Bounds on the magnetization curve of the spin-1/2 Heisenberg antiferromagnet on a 2/7-depleted simple cubic lattice, J = (1, 1, 1, 1)

Spins 1/2 sit on an infinite simple cubic lattice with 2/7 of its sites removed. Its 3D cell has five sites (A1, A2, B1, B2, C), and B1(−1,0,0) is B1 shifted by (−1,0,0) cells. Each cell's nine bonds form four symmetry classes:
class 1, J₁ = 1: A1–B1, A1–B1(−1,0,0), A2–B2, A2–B2(1,0,0) (making chains)
class 2, J₂ = 1: A1–A2, A1–A2(−1,0,0) (making chains)
class 3, J₃ = 1: A1–C, A2–C(0,−1,0) (making three-site paths)
class 4, J₄ = 1: B1–B2(0,0,−1) (making dimers)
H = Σ J Sᵢ·Sⱼ − h Σ Sᶻᵢ counts each bond once, with ħ = 1. Bound the ground-state energy per site e at every h ≥ 0, and the field h* at which all spins become polarized.

Decimal bounds and ranges are rounded outwards (lower ends down, upper ends up). Gaps come from the rounded bounds.

Let c₁, c₂, c₃, c₄ be the mean of ⟨S·S⟩ over each class, and m that of ⟨Sᶻ⟩, which by site letter is m = (2/5)m(A) + (2/5)m(B) + (1/5)m(C). Then e = (4/5)c₁ + (2/5)c₂ + (2/5)c₃ + (1/5)c₄ − hm. A piece with total spin T has Tᶻ ≤ T, so any rising line under its levels, plotted against T, is an operator inequality in Tᶻ. Averaged over the piece's symmetry copies, it holds for these means in any state. S₁, S₂, … are a piece's spins as listed, and a sum of spins shares its letter with its quantum number.

The bond A1–B1 has levels −3/4, 1/4 at T = 0, 1, so c₁ ≥ max[−3/4, m(A) + m(B) − 3/4].
The bond A1–A2 likewise gives c₂ ≥ max[−3/4, 2m(A) − 3/4].
The bond A1–C likewise gives c₃ ≥ max[−3/4, m(A) + m(C) − 3/4].
The bond B1–B2(0,0,−1) likewise gives c₄ ≥ max[−3/4, 2m(B) − 3/4].
(a) On the four-arm star {A1, A2, B1, C, B1(−1,0,0)}, K = S₂+S₃+S₄+S₅ and T = S₁+K give S₁·K = (1/2)T(T+1) − (1/2)K(K+1) − 3/8. Its lowest level for each T is −1, −3/2, 1 at T = 1/2, 3/2, 5/2, and Tᶻ averages to 2m(A) + 2m(B) + m(C). So
  2c₁ + c₂ + c₃ ≥ max[−3/2, 5m(A) + 5m(B) + (5/2)m(C) − 21/4].
(b) On the three-arm star {A1, B1, C, B1(−1,0,0)}, K = S₂+S₃+S₄ and T = S₁+K give S₁·K = (1/2)T(T+1) − (1/2)K(K+1) − 3/8. Its lowest level for each T is −3/4, −5/4, 3/4 at T = 0, 1, 2, and Tᶻ averages to m(A) + 2m(B) + m(C). So
  2c₁ + c₃ ≥ max[−5/4, 2m(A) + 4m(B) + 2m(C) − 13/4].
(c) On the square {A1, B2, A2, A2(−1,0,0)} (opposite corners first), K = S₁+S₂, L = S₃+S₄ and T = K+L give K·L = (1/2)T(T+1) − (1/2)L(L+1) − (1/2)K(K+1). Its lowest level for each T is −2, −1, 1 at T = 0, 1, 2, and Tᶻ averages to 3m(A) + m(B). So
  2c₁ + 2c₂ ≥ max[−2, 3m(A) + m(B) − 2, 6m(A) + 2m(B) − 3].
(d) On the two-arm star {A1, B1, C}, K = S₂+S₃ and T = S₁+K give S₁·K = (1/2)T(T+1) − (1/2)K(K+1) − 3/8. Its lowest level for each T is −1, 1/2 at T = 1/2, 3/2, and Tᶻ averages to m(A) + m(B) + m(C). So
  c₁ + c₃ ≥ max[−1, (3/2)m(A) + (3/2)m(B) + (3/2)m(C) − 7/4].

Minimizing e under these, with c₁ ≤ 1/4, c₂ ≤ 1/4, c₃ ≤ 1/4, c₄ ≤ 1/4, |m(A)| ≤ 1/2, |m(B)| ≤ 1/2 and |m(C)| ≤ 1/2, gives a broken line:
h | optimal c₁, c₂, c₃, c₄ | optimal m(A), m(B), m(C) | e ≥
0 to 4/3 | −9/16, −1/4, −1/8, −3/4 | 1/8, 0, 1/2 | −3/4 − (3/20)h
4/3 to 3 | −11/20, −1/4, −3/20, −11/20 | 1/10, 1/10, 1/2 | −71/100 − (9/50)h
3 to 17/4 | −3/20, −7/20, 1/20, 1/20 | 1/5, 2/5, 1/2 | −23/100 − (17/50)h
above 17/4 | 1/4, 1/4, 1/4, 1/4 | 1/2, 1/2, 1/2 | 9/20 − (1/2)h
As e is concave in h, and its slope is at least −1/2, only the corners need proof, each by a positive combination of the inequalities:
  h = 0: e = (1/5)c₄ + (2/5)(2c₁ + c₂ + c₃) ≥ −3/20 − 3/5 = −3/4
  h = 4/3: e = (2/15)(−m(C)) + (2/15)(c₃ − m(A) − m(C)) + (1/5)(c₄ − 2m(B)) + (2/15)(2c₁ + c₂ + c₃) + (2/15)(2c₁ + c₃) + (2/15)(2c₁ + 2c₂ − 3m(A) − m(B)) ≥ −1/15 − 1/10 − 3/20 − 1/5 − 1/6 − 4/15 = −19/20
  h = 3: e = (1/5)(c₄ − 2m(B)) + (1/5)(2c₁ + 2c₂ − 3m(A) − m(B)) + (1/5)(2c₁ + 2c₃ − 3m(A) − 3m(B) − 3m(C)) ≥ −3/20 − 2/5 − 7/10 = −5/4
  h = 17/4: e = (3/20)(−m(C)) + (1/5)(c₁ − m(A) − m(B)) + (2/5)(c₂ − 2m(A)) + (1/5)(c₄ − 2m(B)) + (1/5)(2c₁ + c₃ − 2m(A) − 4m(B) − 2m(C)) + (1/10)(2c₁ + 2c₃ − 3m(A) − 3m(B) − 3m(C)) ≥ −3/40 − 3/20 − 3/10 − 3/20 − 13/20 − 7/20 = −67/40

Trial states give upper bounds. In the cone state the spins have azimuth 0° at A1, 180° at A2, 180° at B1, 0° at B2, 180° at C, advancing by 0°, 180° and 0° per cell along the axes, and one polar angle θ. So e ≤ −(9/20) sin²θ + (9/20) cos²θ − (1/2)h cos θ, which is least at cos θ = (5/18)h, up to 1.
State 1 has all spins up: c₁ = 1/4, c₂ = 1/4, c₃ = 1/4, c₄ = 1/4 and m = 1/2, so e ≤ 9/20 − (1/2)h.

The pieces are added one at a time below. Gaps are relative to 0.450, the size of the trial energy at h = 0. The last column is what the inequalities allow once e is at most the trial energy, before that is rounded.
h | e ≥ from bonds | with (a) | with (b) | with (c) | with (d) | e ≤ | gap | m over its saturated value
0 | −1.350 | −0.750 | −0.750 | −0.750 | −0.750 | −0.450 (cone) | 67% | ≤ 0.54
1 | −1.350 | −0.930 | −0.930 | −0.900 | −0.900 | −0.519 (cone) | 85% | ≤ 0.72
2 | −1.350 | −1.150 | −1.134 | −1.080 | −1.070 | −0.727 (cone) | 76% | ≤ 0.85
3 | −1.450 | −1.450 | −1.384 | −1.298 | −1.250 | −1.075 (cone) | 39% | 0.21 to 0.96
4 | −1.750 | −1.750 | −1.634 | −1.608 | −1.590 | −1.550 (state 1) | 8.9% | 0.60 to 1.00

Above h = 17/4 the lower bound equals the polarized state's energy, so h* ≤ 17/4. The cone is lower than that state up to h = 18/5. Small tilts εu, with u = 6, −6, −3, 3, −2 on A1, A2, B1, B2, C and reversed with each step along the second axis, do better. As Σ(uᵢ − uⱼ)² is 324, 288, 128 and 36 by class, they change a cell's energy by ε²/2 times hΣSᵢuᵢ² − ΣJSᵢSⱼ(uᵢ − uⱼ)² = 47h − 194, which is negative for h < 194/47. So 4.127 ≤ h* ≤ 4.250.